Ground-state bootstrap of a loop of four Josephson junctions

Superconducting islands 1, 2 and 3 and the ground, 0, are joined by the junctions 1–2, 1–3 (flux phase π/2), 2–0 and 3–0. A junction of the default area, 1, has capacitance C and Josephson energy 1, in units of e²/2C. H = 4nᵀc⁻¹n + V, where c is the capacitance matrix in units of C, nⱼ = −i ∂/∂φⱼ counts Cooper pairs, with no cut-off, and
  V = −cos φ₂ − cos φ₃ + sin(φ₁ − φ₃) − cos(φ₁ − φ₂).
Bound the ground energy E₀ on both sides.

Bounds, including derived ones, are rounded outwards (lower ones down, upper ones up). Gaps and growth factors come from the printed numbers.

Here c = [2, −1, −1; −1, 2, 0; −1, 0, 2], so the charging energy is 4n₁² + 4n₁n₂ + 4n₁n₃ + 3n₂² + 2n₂n₃ + 3n₃². For an angle θ, write i[H, θ] = 2κm with [θ, m] = i, and V′ = i[m, V]. The stationarity of m sin tθ is the recursion 2κt⟨m cos tθ m⟩ = ⟨V′ sin tθ⟩ − ½κt³⟨cos tθ⟩. For instance, at t = 1:
  θ = φ₁ − φ₃: κ = 3, m = (2n₁ + n₂ − n₃)/3, V′ = (sin φ₂ − sin φ₃ + 3 cos(φ₁ − φ₃) + sin(φ₁ − φ₂))/3
    ⟨m cos θ m⟩ = (⟨cos φ₁⟩ − 9⟨cos(φ₁ − φ₃)⟩ + ⟨cos(φ₂ − φ₃)⟩ − ⟨cos(φ₁ + φ₂ − φ₃)⟩ − ⟨cos(φ₁ − 2φ₃)⟩ + ⟨cos(φ₁ − φ₂ − φ₃)⟩ + 3⟨sin(2φ₁ − 2φ₃)⟩ − ⟨cos(2φ₁ − φ₂ − φ₃)⟩)/36
  θ = φ₁ − φ₂: κ = 3, m = (2n₁ − n₂ + n₃)/3, V′ = (−sin φ₂ + sin φ₃ + cos(φ₁ − φ₃) + 3 sin(φ₁ − φ₂))/3
    ⟨m cos θ m⟩ = (3 + ⟨cos φ₁⟩ − 9⟨cos(φ₁ − φ₂)⟩ − ⟨sin(φ₂ − φ₃)⟩ − ⟨cos(φ₁ − φ₂ + φ₃)⟩ + ⟨cos(φ₁ − φ₂ − φ₃)⟩ − ⟨cos(φ₁ − 2φ₂)⟩ + ⟨sin(2φ₁ − φ₂ − φ₃)⟩ − 3⟨cos(2φ₁ − 2φ₂)⟩)/36

For a real periodic F, H is the local energy ε = (H exp F)/exp F plus a positive form in the operators ∂ⱼ − ∂ⱼF. Take
  F = 0.26 cos φ₂ + 0.26 cos φ₃ − 0.26 sin(φ₁ − φ₃) + 0.26 cos(φ₁ − φ₂)
  ∂₁F = −0.26 cos(φ₁ − φ₃) − 0.26 sin(φ₁ − φ₂)
  ∂₂F = −0.26 sin φ₂ + 0.26 sin(φ₁ − φ₂)
  ∂₃F = −0.26 sin φ₃ + 0.26 cos(φ₁ − φ₃)
  ε = −0.4056 − 0.0676 cos φ₁ + 0.0676 sin φ₁ − 0.22 cos φ₂ − 0.22 cos φ₃ + 0.22 sin(φ₁ − φ₃) − 0.22 cos(φ₁ − φ₂) + 0.1014 cos 2φ₂ + 0.0676 cos(φ₂ + φ₃) − 0.0676 cos(φ₂ − φ₃) + 0.0676 sin(φ₂ − φ₃) + 0.1014 cos 2φ₃ − 0.0676 sin(φ₁ + φ₂ − φ₃) − 0.0676 sin(φ₁ − 2φ₃) + 0.0676 cos(φ₁ − φ₂ + φ₃) − 0.0676 cos(φ₁ − φ₂ − φ₃) + 0.0676 sin(φ₁ − φ₂ − φ₃) + 0.0676 cos(φ₁ − 2φ₂) − 0.1014 cos(2φ₁ − 2φ₃) − 0.0676 sin(2φ₁ − φ₂ − φ₃) + 0.1014 cos(2φ₁ − 2φ₂)
A sum of squares proves ε ≥ −1.11, so E₀ ≥ −1.11.

At level L, an operator O combines products of up to L of V's exponentials, and of up to L − 1 with one nⱼ. Every state has ⟨O†O⟩ ≥ 0, and the ground state is stationary and has ⟨O†[H, O]⟩ ≥ 0 too. The least and greatest ⟨H⟩ that they allow bound E₀, by exactly checked semidefinite duals. The gap is from the lower bound to the best trial energy, relative to the energy gained from V, −E₀ ≈ 0.649.

L | operators | lower, from ⟨O†O⟩ alone | lower | upper | gap | seconds
1 | 12 | −1.101 | −0.828 | none | 0.28 | 0.1
2 | 62 | −0.676 | −0.6530 | 1.313 | 0.0059 | 45

Trial states give E₀ ≤ −0.345 (a product state) and E₀ ≤ −0.6492 (all |nⱼ| ≤ 9). The bootstrap's upper bound can't pass about −0.19, the ground energy with n shifted by (0, 0.5, 0.5), whose commutators are the same. With constraints left out at level 2:

restriction | lower | distance from the best trial energy grows by
only multiples of one term's angle | −0.683 | ×8.9
⟨O†[H, O]⟩ ≥ 0 only at level 1, stationarity kept | −0.671 | ×5.7
no new operator uses φ₁ − φ₃ | −0.680 | ×8.1

The constraints bound other means too. The last two columns are uncertified.

mean of | certified at level 2, with ⟨H⟩ ≤ the trial energy | an optimum of ⟨O†O⟩ ≥ 0 at level 1 | product state
cos(φ₁ − φ₂) | [0.300, 0.348] | 0.45 | 0.031
sin(φ₁ − φ₃) | [−0.348, −0.300] | −0.45 | −0.031
cos φ₂ | [0.300, 0.348] | 0.45 | 0.33
cos φ₃ | [0.300, 0.348] | 0.45 | 0.33

With a flux phase of 0 on junction 1–3 instead, level 2 and a trial state put E₀ in [−0.7111, −0.7040], lower by at least 0.051. With a flux phase of π on junction 1–3 instead, level 2 and a trial state put E₀ in [−0.5918, −0.5896], higher by at least 0.0574.